Inner projections for two charged anyons with statistics parameter 1/2 in a trap, with screened Coulomb repulsion

Two anyons in a plane gain the phase exp(iπα), α = 1/2, on exchange, and their wavefunction vanishes at contact. They have H = ½(p₁² + p₂² + r₁² + r₂²) + V in oscillator units, with V = 10/(4r + r³) at distance r. E is the lowest level with relative angular momentum α and an unexcited centre of mass.

Bounds are rounded outwards (lower ones down, upper ones up). Gaps come from the printed numbers.

Write the state as f(r) times the free r^(1/2) exp(−r²/4). On f, H = 5/2 + K + V, and means ⟨…⟩ have the weight r² exp(−r²/2). Here Krᵏ = k rᵏ − k(k + 1) rᵏ⁻², so Kr = −2/r + r and Kr² = −6 + 2r². Its levels are 0, 2, 4, … ⟨Krᵏ⟩ = 0 and ⟨r⟩ = μ = 2√(2/π) ≈ 1.595769 give ⟨r⁻¹⟩ = (1/2)μ, ⟨r²⟩ = 3, ⟨r³⟩ = 4μ, ⟨r⁴⟩ = 15, ⟨r⁵⟩ = 24μ, ⟨r⁶⟩ = 105 and ⟨r⁷⟩ = 192μ.

Schwarz's inequality gives V ≥ |g⟩⟨g|/⟨g²/V⟩ for any g. Choosing g = (K − ε)f makes this weaker repulsion solvable: it lifts as many of K's levels above ε as the quadratic form G = ⟨fg⟩ + ⟨g²/V⟩ has negative directions. Try f = 1 + (5/4)r, with Kf = −(5/2)/r + (5/4)r and 1/V = (4r + r³)/10:
⟨f²⟩ = ⟨1 + (5/2)r + (25/16)r²⟩ = 1 + (5/2)μ + 75/16 = 91/16 + (5/2)μ
⟨f Kf⟩ = ⟨−(5/2)/r − 25/8 + (5/4)r + (25/16)r²⟩ = −(5/4)μ − 25/8 + (5/4)μ + 75/16 = 25/16
⟨(4r + r³)f²⟩ = ⟨4r + 10r² + (29/4)r³ + (5/2)r⁴ + (25/16)r⁵⟩ = 4μ + 30 + 29μ + 75/2 + (75/2)μ = 135/2 + (141/2)μ
⟨(4r + r³)f Kf⟩ = ⟨−10 − (25/2)r + (5/2)r² + (25/8)r³ + (5/4)r⁴ + (25/16)r⁵⟩ = 65/4 + (75/2)μ
⟨(4r + r³)(Kf)²⟩ = ⟨25/r − (75/4)r + (25/16)r⁵⟩ = (25/2)μ − (75/4)μ + (75/2)μ = (125/4)μ.
So G ≈ 6.5493 − 24.895ε + 18.000ε², negative from 0.353 to 1.030. Hence E − 5/2 ≥ 1.029.

At ε = 1.053, one level must be lifted:
f = 1 + 2r + 0.17r²
g = −4/r − 2.073 − 0.106r + 0.16099r²
⟨fg⟩ ≈ ⟨−4/r − 10.073 − 4.932r − 0.40342r² + 0.30396r³ + 0.0273683r⁴⟩ ≈ −19.9944
⟨g²/V⟩ ≈ ⟨6.4/r + 6.6336 + 3.65813r + 1.31902r² + 0.252041r³ − 0.0984964r⁴ − 0.0552557r⁵ − 0.00341299r⁶ + 0.00259178r⁷⟩ ≈ 19.9855.
G ≈ −0.0089 < 0, so E − 5/2 ≥ 1.053. Bazley's projection on 1, 2, 4, 8 and 16 of K's eigenfunctions gives 0.783, 0.983, 1.037, 1.0488 and 1.0525.

Building f from the first n of 1, r, r², …, with Rayleigh–Ritz in the same, encloses E − 5/2. Gaps are relative to V's shift of this level, about 1.06.
n | lower | upper | gap | time
2 | 1.043 | 1.059 | 1.5% | 30 ms
3 | 1.0533 | 1.0556 | 0.22% | 10 ms
4 | 1.05514 | 1.05529 | 0.014% | 10 ms
6 | 1.0552761 | 1.0552804 | 0.00041% | 20 ms
8 | 1.05527991 | 1.05528007 | 1.5×10⁻⁵% | 30 ms
12 | 1.05528006023 | 1.05528006079 | 5.3×10⁻⁸% | 70 ms
So 3.55528006023 ≤ E ≤ 3.55528006079.